A particle in a floor plan of six rectangles

· · A ·
· · B C
D E F ·

The columns are 1, 1, 4 and 1 wide, and the rows, from the top, 2, 4 and 2 high. Bound the lowest eigenvalue λ of the continuum −∇² in the lettered region, with ψ = 0 on its walls. Is the five-point finite-difference eigenvalue a bound here?

Bounds are rounded outwards (lower ones down, upper ones up). Gaps and percentages come from the printed bounds.

Enlarging the region lowers λ, so the enclosing 7×8 box gives λ ≥ π²(1/49 + 1/64) ≥ 0.3556. Rounding it into a disc of the same area 40 also lowers it (Faber–Krahn), so λ ≥ 2.4048²π/40 ≥ 0.4542. Along a wall-to-wall chord of length ℓ, the kinetic energy is at least π²/ℓ² per unit probability. Summed over the axis-parallel chords through a point, 1/ℓ² is 1/64 + 1/36 = 25/576 in F; 1/64 + 1/25 = 89/1600 in B; 1/64 + 1/16 = 5/64 in A; 1/25 + 1/16 = 41/400 in C; 1/36 + 1/4 = 5/18 in D and E. So λ ≥ 25π²/576 ≥ 0.4283.

The inscribed 4×8 rectangle ABF gives λ ≤ 5π²/64 ≤ 0.7711. A better trial state mixes the normalized ground states of two rectangles, each extended by zero: u₁ on ABF (4×8, level 0.7711) and u₂ on BC (5×4, level 1.012). Where they overlap, (∫uᵢuⱼ, ∫∇uᵢ·∇uⱼ) is (0.789, 0.434) for u₁u₂. These are rounded to the safe side, and ψ = 5u₁ + 2u₂ has ∫ψ² ≥ 44.78 and ∫|∇ψ|² ≤ 32.0055, so λ ≤ 0.7148.

Hersch's method gives each shared edge its own number p, and adds p∫ψ² over that edge to the energy on one side and −p∫ψ² on the other, which changes nothing in total. Each rectangle then separates into intervals with these Robin coefficients at their ends (∞ at walls), and λ is at least the lowest rectangle's level. The table gives each interval's two coefficients and its ground state, with rounded constants and coordinates measured within the rectangle, and adds up the exact levels, each rounded down.

rectangle | x ends: ground state | y ends: ground state | level ≥
A | (∞, ∞): sin(πx/4) | (−0.5, ∞): (2−y) | 0.616
B | (∞, 1): sin(0.643x) | (0.4, 0.5): cos(0.413y − 0.77) | 0.412 + 0.170 = 0.582
C | (−1, ∞): (1−x) | (∞, ∞): sin(πy/4) | 0.616
D | (∞, −1.5): sinh(1.29x) | (∞, ∞): sin(πy/2) | −1.659 + 2.467 = 0.808
E | (1.5, −1.3): sinh(1.28x + 1.3) | (∞, ∞): sin(πy/2) | −1.651 + 2.467 = 0.816
F | (1.3, ∞): sin(0.667(4−x)) | (∞, −0.4): sin(0.380y) | 0.444 + 0.144 = 0.588

Hence λ ≥ 0.582, set by B. Subdividing tightens this. Each row below uses the optimal p on its grid for the lower bound, and Rayleigh–Ritz with piecewise biquadratic functions for the upper one. Graded parts grow as 1:3:5:… from both ends.

parts per side | numbers p | functions | lower | upper | gap/upper | time
1 | 5 | 11 | 0.587 | 0.634 | 7.4% | 7 ms
2 equal | 34 | 69 | 0.596 | 0.628 | 5.1% | 10 ms
4 equal | 164 | 329 | 0.607 | 0.623 | 2.6% | 30 ms
8 equal | 712 | 1425 | 0.6139 | 0.6214 | 1.2% | 70 ms
8 graded | 712 | 1425 | 0.6174 | 0.6207 | 0.53% | 80 ms
16 graded | 2960 | 5921 | 0.61951 | 0.62046 | 0.15% | 0.3 s

The certificate's 0.582 closes 77% of the gap between Faber–Krahn's 0.4542 and the upper bound 0.62046.

On a box, the five-point Laplacian always underestimates λ. On this region it gives, in floating point:

spacing | inner points | eigenvalue | verdict
1/2 | 131 | 0.62632 | too high
1/3 | 316 | 0.62457 | too high
1/4 | 581 | 0.62351 | too high
1/6 | 1351 | 0.62239 | too high
1/8 | 2441 | 0.62183 | too high
1/12 | 5581 | 0.62129 | too high
1/16 | 10001 | 0.62103 | too high

So it is not a lower bound here.